Choosing moments to bound the energy of an eight-site piece of the triangular lattice in the Hubbard model

The sites, with one orbital each, lie on a triangular grid:

 1   2       3   4
   5   6   7   8

The 11 nearest-neighbour bonds are 1–2, 3–4, 5–6–7–8, 1–5, 2–5, 2–6, 3–7, 3–8 and 4–8. The Hamiltonian is H = −t Σ hᵢⱼ + Σ εᵢnᵢ + U Σ nᵢ↑nᵢ↓, where hᵢⱼ = Σσ (c†ᵢσ cⱼσ + h.c.) hops along a bond. Here t = 1 and U = 8, so energies are in units of t. The site energy εᵢ is −1 on sites 6 and 7, and 0 elsewhere.

E₀ is the lowest energy of this finite lattice model with four electrons. Which of 10 families of constraints raise a lower bound on it most cheaply?

Bounds are rounded outwards (lower ones down, upper ones up). Unless stated otherwise, gaps and percentages come from the printed numbers.

The one-electron levels are −3.236, −2.562, −1, 0, 1 (twice), 1.236 and 1.562, so four free electrons close a shell below a gap of 1.562, at a total of −11.60. With the interaction, the best determinant found, which breaks spin symmetry with |n↑ − n↓| up to 0.68, gives E₀ ≤ −8.02874, and a Lanczos vector of spin 0 over 784 determinants gives E₀ ≤ −9.48416. Their difference, 1.45542, serves as the correlation energy.

A ground state makes the matrix ⟨A†B⟩ positive semidefinite for A, B in any list of operators, and has ⟨A†(Σnᵢ − 4)⟩ = 0, so the least ⟨H⟩ under these conditions is a lower bound. The first list has 1, cᵢσ, nᵢ, nᵢ↑nᵢ↓, cᵢ↑cᵢ↓, the spins Sᵢ and their adjoints. Averaging over spin rotations and the eight permutations of the sites that preserve H leaves 72 unknown moments, and the bound is −11.59525, which up to rounding is no better than dropping the interaction. No state has the optimal moments found. They make site 6 empty, single and double with probabilities p₀ = 0.287, p₁ = 0.713 and p₂ = 0.000, for which Cauchy–Schwarz limits √(⟨h₂₆⟩² + ⟨h₅₆⟩² + ⟨h₆₇⟩²) to √(8p₁)(√p₀ + √p₂) = 1.28, yet they have √(1.132² + 1.132² + 0.668²) = 1.73.

At site 2 the equations of motion are
  [c₂↑, H] = −c₁↑ − c₅↑ − c₆↑ + 8n₂↓c₂↑,
  [n₂↓c₂↑, H] = 8n₂↓c₂↑ − (n₂↓c₁↑ − S⁻₂c₁↓ + c†₁↓c₂↑c₂↓) − (n₂↓c₅↑ − S⁻₂c₅↓ + c†₅↓c₂↑c₂↓) − (n₂↓c₆↑ − S⁻₂c₆↓ + c†₆↓c₂↑c₂↓).
They suggest some of these 10 candidates, each taken together with adjoints, spin-rotated images and i ↔ j:
- Hubbard operators: nᵢ↓cᵢ↑ on the 8 sites
- bond hops: c†ᵢσ cⱼσ′ on the 11 bonds
- spin-dressed electrons: Sᶻᵢcⱼ↑ + S⁻ᵢcⱼ↓ on the 11 bonds
- pair-dressed holes: c†ⱼ↓cᵢ↑cᵢ↓ on the 11 bonds
- assisted hops: Σσ (nᵢ,−σ − ½)c†ᵢσ cⱼσ on the 11 bonds
- distant spin dressings: Sᶻᵢcₖ↑ + S⁻ᵢcₖ↓ on the 6 pairs i, k two bonds apart
- distant charge dressings: nᵢcₖ↑ on the 6 pairs i, k two bonds apart
- three-site operators: the spin-½ parts of c†cc, one factor per site, on the 12 connected triples
- four-site density matrices: ρ ⪰ 0 on the 12 connected sets of four
- stationarity conditions: ⟨[H, A†B]⟩ = 0, true of any eigenstate, for A and B of the form cᵢ↑ or nᵢ↓cᵢ↑

Each round tries every candidate left. The table gives the share of the remaining gap that it closes, and in brackets the moments that it adds. Of those that close at least 2% and a third of the round's largest share, the best per added moment is kept. A row ends when its family is kept. We stop after six rounds. Figures for sets whose bounds aren't printed use unrounded values.

candidate | round 1 | round 2 | round 3 | round 4 | round 5 | round 6
Hubbard operators | 71% (26)
bond hops | 79% (94) | 58% (88) | 20% (74) | 31% (107) | 28% (107) | 27% (98)
spin-dressed electrons | 0% (82) | 83% (95)
pair-dressed holes | 67% (74) | 38% (97) | 34% (137) | 38% (115)
assisted hops | 58% (168) | 67% (156) | 43% (150)
distant spin dressings | 0% (40) | 33% (52) | 30% (87) | 29% (87) | 33% (111)
distant charge dressings | 0% (40) | 16% (52) | 13% (97) | 13% (82) | 21% (120) | 21% (123)
three-site operators | 6% (363) | 71% (445) | 78% (565) | 70% (529) | 71% (596) | 69% (648)
four-site density matrices | 94% (2083) | 94% (2062) | 93% (1995) | 89% (1885) | 88% (1819) | 85% (1765)
stationarity conditions | 0% (28) | 14% (22) | 1% (22) | 8% (14) | 9% (14) | 8% (14)

round | added | moments | largest block | seconds for the kept set | E₀ ≥ | gap/correlation energy
1 | Hubbard operators | 98 | 6 | 0.04 | −10.10422 | 43%
2 | spin-dressed electrons | 193 | 12 | 0.06 | −9.58921 | 7.2%
3 | assisted hops | 343 | 18 | 0.1 | −9.54392 | 4.1%
4 | pair-dressed holes | 458 | 18 | 0.2 | −9.52107 | 2.5%
5 | distant spin dressings | 569 | 22 | 0.3 | −9.50903 | 1.7%
6 | three-site operators | 1217 | 40 | 2.4 | −9.49185 | 0.53%

The spin-dressed electrons work together with the Hubbard operators: they raise the bound by under 0.001 in round 1, but by 0.51501 in round 2. Once the spin-dressed electrons are in, the gain from four-site density matrices falls from 0.586 to 0.098. Leaving one family out of the final set multiplies its gap by 4.1 (Hubbard operators), 6.8 (spin-dressed electrons), 1.60 (assisted hops), 1.67 (pair-dressed holes), 1.39 (distant spin dressings) and 3.2 (three-site operators).

Here are some uncertified moments of the optima found, beside the symmetry-averaged trial state's. Spin correlations are left out where the energy needn't fix them yet.

moment | round 1 | round 2 | round 6 | trial state
⟨n₁⟩ | 0.395 | 0.385 | 0.380 | 0.379
⟨n₂⟩ | 0.473 | 0.494 | 0.499 | 0.500
⟨n₆⟩ | 0.658 | 0.627 | 0.623 | 0.621
⟨n₁↑n₁↓⟩ | 0.003 | 0.004 | 0.005 | 0.005
⟨n₂↑n₂↓⟩ | 0.005 | 0.015 | 0.016 | 0.017
⟨n₆↑n₆↓⟩ | 0.013 | 0.018 | 0.019 | 0.019
⟨h₁₂⟩ | 0.824 | 0.808 | 0.802 | 0.804
⟨h₂₅⟩ | 0.946 | 0.891 | 0.897 | 0.899
⟨h₂₆⟩ | 0.801 | 0.886 | 0.913 | 0.916
⟨h₆₇⟩ | 0.810 | 0.601 | 0.496 | 0.480
⟨S₁·S₂⟩ | – | −0.066 | −0.072 | −0.073
⟨S₂·S₅⟩ | – | −0.117 | −0.123 | −0.124
⟨S₂·S₆⟩ | – | −0.142 | −0.142 | −0.143
⟨S₆·S₇⟩ | – | −0.047 | −0.036 | −0.033

The mean occupations per one-electron orbital, each rounded on its own, are:

level | round 1 | round 2 | round 6 | trial state
−3.236 | 1.766 | 1.814 | 1.792 | 1.793
−2.562 | 1.652 | 1.750 | 1.813 | 1.817
−1.000 | 0.575 | 0.220 | 0.148 | 0.141
0.000 | 0.007 | 0.069 | 0.079 | 0.081
1.000 | 0.000 | 0.049 | 0.050 | 0.051
1.236 | 0.0005 | 0.020 | 0.026 | 0.028
1.562 | 0.00008 | 0.028 | 0.041 | 0.039

With the multipliers checked in interval arithmetic, the families kept give −9.49185 ≤ E₀ ≤ −9.48416. For other values of U, here is the bracket with the first list and Hubbard operators, and the share of it that one more family closes. Families that would need 1800 moments or more in the original model are left out.

U | −8 | −2 | 1 | 2 | 4 | 16
E₀ ≤ | −21.295 | −12.982 | −11.103 | −10.710 | −10.138 | −8.923
E₀ ≥ | −21.516 | −13.100 | −11.132 | −10.813 | −10.441 | −9.876
bond hops | 12% | 48% | 55% | 60% | 63% | 54%
spin-dressed electrons | 52% | 70% | 81% | 83% | 84% | 82%
pair-dressed holes | 36% | 41% | 47% | 48% | 46% | 20%
assisted hops | 13% | 12% | 28% | 40% | 55% | 78%
distant spin dressings | 6% | 24% | 44% | 48% | 48% | 16%
distant charge dressings | 15% | 21% | 27% | 28% | 26% | 8%
three-site operators | 26% | 43% | 71% | 73% | 74% | 65%
stationarity conditions | 13% | 6% | 5% | 7% | 12% | 15%